The 3dσ level of FBe¹²⁺ at R = 0.4 bohr

An electron in ℝ³ has H = −½Δ − 9/r_A − 4/r_B in atomic units, with A and B fixed 0.4 apart. In ξ = (r_A+r_B)/0.4 and η = (r_B−r_A)/0.4, 3dσ has axial angular momentum m = 0, no node in ξ and 2 nodes in η. We enclose the 3dσ eigenvalue E.

Bounds are rounded outwards (lower ones down, upper ones up). Gaps and percentages come from the printed numbers, unless stated otherwise.

At R = 0 the level is the 3d state of charge 13, at −169/18. 1sσ, 2pσ and 3dσ never cross, so at large R they end at −81/2 (n = 1 on A), −81/8 (n = 2 on A) and −8 (n = 1 on B), 3dσ with parabolic numbers n₁ = 0, n₂ = 0. The united-atom series −169/18 − (1352/315)R² estimates −10.08, without proof.

With E = −(25/2)p², 2r_Ar_B(H−E) splits into
X = −∂(ξ²−1)∂ + p²(ξ²−1) − 5.2ξ on ξ > 1 and Y = −∂(1−η²)∂ + p²(1−η²) − 2η on |η| < 1.
Let α be X's lowest eigenvalue, and β Y's third. Both grow with p, and they cancel at the p of 3dσ. So any p and λ with α ≥ λ ≥ −β prove E ≥ −(25/2)p², and the reverse inequalities prove the reverse.

For a lower bound take p = 0.91 and λ = −6.47, and put ν = 5.2/2p = 20/7 and x = 1.82(ξ−1). Expand in Laguerre functions, f = e^(−x/2) Σ cₖLₖ(x). X is the diagonal 3.64(k+1/2) − ν(ν−1) − 5.2, plus D†D with D = x d/dx + x/2 − 13/7. D†D is a sum of squares that link neighbouring k. Dropping the squares that reach k ≥ 3 can only lower X + 6.47. It leaves a diagonal tail ≥ 8.70 and this form, exact in the proof and rounded here:
−2.216c₀² + 1.424c₁² + 5.064c₂² + (1.857c₀ + c₁)² + (0.8571c₁ + 2c₂)².
Gaussian elimination, here and below on the exact form, gives the pivots 1.23 (c₀), 0.361 (c₁), 0.924 (c₂). Each negative one counts an eigenvalue under λ, and with no negative pivot, α ≥ −6.47.

On series Σ (2l+1)uₗPₗ(η) of Legendre polynomials, Y − 6.47 has the form Σ [(2l+1)(l²+l−8.47)uₗ² + 2(l+1)(uₗ−uₗ₊₁)² + 0.8281(l+1)(l+2)(uₗ−uₗ₊₂)²/(2l+3)]. Dropping the squares that reach l ≥ 6 leaves a tail ≥ 33.53 and this symmetric 6×6 band matrix:
l | diagonal | to l+1 | to l+2 | pivot
0 | −5.918 | −2 | −0.5521 | −5.92
1 | −12.42 | −4 | −0.9937 | −11.7
2 | −0.3783 | −6 | −1.420 | 0.912
3 | 41.54 | −8 | −1.840 | 6.28
4 | 123.2 | −10 | – | 75.8
5 | 248.7 | – | – | 245
With 2 negative pivots, β ≥ 6.47 and E ≥ −(25/2)(0.91)² ≥ −10.36.

For an upper bound keep every square, but set the coefficients with k ≥ 3 or l ≥ 6 to zero, which can only raise α and β. At p = 0.905, λ = −6.5 and ν = 520/181, X + 6.5 gives
−2.271c₀² + 1.349c₁² + 4.969c₂² + (1.873c₀ + c₁)² + (0.8729c₁ + 2c₂)² + (−0.1271c₂)²,
which is about −0.57 at (c₀, c₁, c₂) = (6, −4, 1), so α < −6.5. Y − 6.5 gives Σ [(2l+1)(l²+l−8.5)uₗ² + 2(l+1)(uₗ−uₗ₊₁)² + 0.819025(l+1)(l+2)(uₗ−uₗ₊₂)²/(2l+3)]:
l | diagonal | to l+1 | to l+2 | pivot
0 | −5.954 | −2 | −0.5460 | −5.95
1 | −12.52 | −4 | −0.9828 | −11.8
2 | −0.5499 | −6 | −1.404 | 0.730
3 | 41.30 | −8 | −1.820 | −2.87
4 | 125.1 | −10 | – | 247
5 | 263.0 | – | – | 264
With 3 negative pivots, β < 6.5 and E < −10.23.

Keeping N Laguerre and L Legendre terms, and tuning p, gives these bounds on E. The spreads are the distances between the two bounds on α, and on β, at the true p.
N | L | α spread | β spread | lower | upper | gap/(−E) | time
0 | 0 | – | – | −24.5 | none | – | 5 ms
2 | 4 | 0.2 | 0.3 | −11.06 | −10.10 | 9.3% | 7 ms
3 | 6 | 0.0002 | 0.0002 | −10.30449 | −10.30380 | 0.0067% | 6 ms
4 | 8 | 7×10⁻⁶ | 1×10⁻⁸ | −10.303990 | −10.303976 | 0.00014% | 7 ms
5 | 8 | 6×10⁻⁷ | 1×10⁻⁸ | −10.3039836 | −10.3039825 | 1.1×10⁻⁵% | 7 ms
The first row, with no squares, solves 2p + 2.6/p − 6.76/p² = 1.2. With long cuts but one whole group of squares omitted, the bound is −16.1 without 2(1−η) (56% too low), −14.1 without D†D (37% too low) and −11.10 without p²(1−η²) (7.7% too low). The estimate −10.08 was 2.2% too high.

Uncertified, the eigenfunctions of X and Y for 3dσ have ⟨ξ⟩ = 2.536, ⟨ξ²⟩ = 7.660, ⟨η⟩ = −0.089 and ⟨η²⟩ = 0.525. So ⟨1/r_A⟩ = 5(2.536 − 0.089)/(7.660 − 0.525) = 1.71, ⟨1/r_B⟩ = 5(2.536 + 0.089)/(7.660 − 0.525) = 1.84. Their unrounded values give ⟨−½Δ⟩ = 12.5 and, by the virial theorem, dE/dR = −5.5.

Changing the number of ξ nodes from 0, cuts that reach a gap of 0.01% before rounding give:
level | ξ, η nodes | p | N | L | E
3dσ | 0, 2 | 0.91 | 3 | 6 | [−10.305, −10.303]
4dσ | 1, 2 | 0.67 | 4 | 6 | [−5.6652, −5.6646]
5dσ | 2, 2 | 0.53 | 8 | 6 | [−3.5751, −3.5750]
6dσ | 3, 2 | 0.44 | 16 | 6 | [−2.4594, −2.4593]
7dσ | 4, 2 | 0.38 | 26 | 6 | [−1.7949, −1.7948]
Written as −169/(2(n−δ)²), their midpoints have the quantum defects δ ≈ 0.136, 0.138, 0.138, 0.138 and 0.139.